Three proposed lower bounds for Db⁶⁰⁺

In atomic units and in the continuum, 45 electrons around a fixed charge 105 have H = Σ (pᵢ²/2 − 105/rᵢ) + Σ 1/rᵢⱼ, with 990 pairs. E is the lowest energy.
Test these claims.
(a) The repulsion is at least the Hartree energy, and so at least its tangent at a cloud with potential 45(1/r − 14/(e^(14r) − 1)), whose self-energy is below 45²·14/7. The screened levels sum to at least −29672, so E ≥ −29672 − 45²·14/7.
(b) The shells hold 2, 8, 18, 17. Drop the repulsion within each shell, and let the lower shells screen the nucleus: E ≥ −2·105²/2 − 8·103²/8 − 18·95²/18 − 17·77²/32.
(c) The shells hold 2, 8, 18, 17. Each electron is screened by those in lower shells and by half of the others in its own, so E ≥ −2·104.5²/2 − 8·99.5²/8 − 18·86.5²/18 − 17·69²/32.

Final and intermediate bounds are rounded outwards (lower ones down, upper ones up) unless marked otherwise, with their coefficients rounded in the safe direction. The gap comes from the printed bounds.

1. A trial state. For this bound, take the filling 1s² 2p⁶ 2s² 3d¹⁰ 3s² 3p⁶ 4f¹⁴ 4s² 4p¹, which needn't be the atom's own. Average over determinants and drop exchange. By Newton's theorem each pair repels by at most ⟨1/r⟩ of its later member, so each subshell sees a point charge Z* and can be hydrogenic. Within a nodeless one there is a further factor 1 − C(4n, 2n)/16ⁿ, at most 5/8 for 1s, 0.73 for 2p, 0.78 for 3d and 0.81 for 4f. Some combination of hydrogenic 2p, 3p and 4p is orthogonal to the 2p and 3p already chosen, and serves as 4p with energy at most −Z*²/32; likewise for 2s, 3s, 3p and 4s.
1s²: Z* = 105 − 5/16 = 104.6875, energy −2·104.6875²/2 ≤ −10959
2p⁶: Z* = 105 − 2 − 2.5·0.73 = 101.175, energy −6·101.175²/8 ≤ −7677
2s²: Z* = 105 − 8 − 0.5 = 96.5, energy −2·96.5²/8 ≤ −2328
3d¹⁰: Z* = 105 − 10 − 4.5·0.78 = 91.49, energy −10·91.49²/18 ≤ −4650
3s²: Z* = 105 − 20 − 0.5 = 84.5, energy −2·84.5²/18 ≤ −793
3p⁶: Z* = 105 − 22 − 2.5 = 80.5, energy −6·80.5²/18 ≤ −2160
4f¹⁴: Z* = 105 − 28 − 6.5·0.81 = 71.735, energy −14·71.735²/32 ≤ −2251
4s²: Z* = 105 − 42 − 0.5 = 62.5, energy −2·62.5²/32 ≤ −244
4p¹: Z* = 105 − 44 = 61, energy −61²/32 ≤ −116
The sum is −31178, and rounding up, E ≤ −31170.

2. A bound that holds. The bare shells give −(11025/2)·(2 + 8/4 + 18/9 + 17/16) ≥ −38940. Let v = δ/(e^(δr) − 1). Lowering the centrifugal 1/r² to v² + δv makes −105v solvable (Eckart), with levels −(105/n − nδ/2)²/2 for all ℓ < n. Once n²δ ≥ 210 a level counts as 0, which is higher. Their filled sum is at least
S = −(105 − δ/2)² − 4(105/2 − δ)² − 9(35 − 3δ/2)² − (17/2)(105/4 − 2δ)² = −1245825/32 + 4725δ/2 − 117δ²/2.
A cloud with potential Q(1/r − v) turns p²/2 − 105/r into Q/105 of the screened operator plus 1 − Q/105 of the bare one, and each is filled separately. The kernel (1 − e^(−μr))/r < 1/r is positive definite, and completing its square about a potential u(r)/r with u(0) = 0 gives Σ 1/rᵢⱼ ≥ Σ u(rᵢ)/rᵢ − ½∫(u′² + u″²/μ²)dr − 45μ/2. For u = Q(1 − rv) the integral term is Q²(δ + δ³/(5μ²))(15 − π²)/36, and (15 − π²)/36 < 1/7. The rows show the best Q from a scan of integers, and one other.
Q = 45, μ = 1.7δ: E ≥ (3/7)S − (4/7)·38940 − (2025/7 + 2025/(35·1.7²) + 45·1.7/2)δ ≥ −38940 + 664.9δ − 25.08δ², at least −34540 for δ = 13.
Q = 53, μ = 1.9δ: E ≥ (53/105)S − (52/105)·38940 − (2809/7 + 2809/(35·1.9²) + 45·1.9/2)δ ≥ −38940 + 726.2δ − 29.53δ², at least −34480 for δ = 12.

3. The claims.
(a) comes to about −33720, which the bounds here don't decide. The argument fails. The Hartree energy counts 45²/2 pairs where there are 990, and knows nothing of exchange or correlation. Step 2 pays for that through μ.
(b) comes to about −33810, which the bounds here don't decide. The argument fails. A point charge at the nucleus can repel more than the electron that it stands for: 1/r₁₂ ≥ 1/r₂ fails whenever electron 1 is on the far side.
(c) comes to −30840 (rounded down), and is false: the trial state lies at least 330 below it. Newton's theorem makes that the most screening, not the least, so the number is an upper bound.

Result: −34480 ≤ E ≤ −31170. The gap is 10.6% of the trial state's total binding, 31170.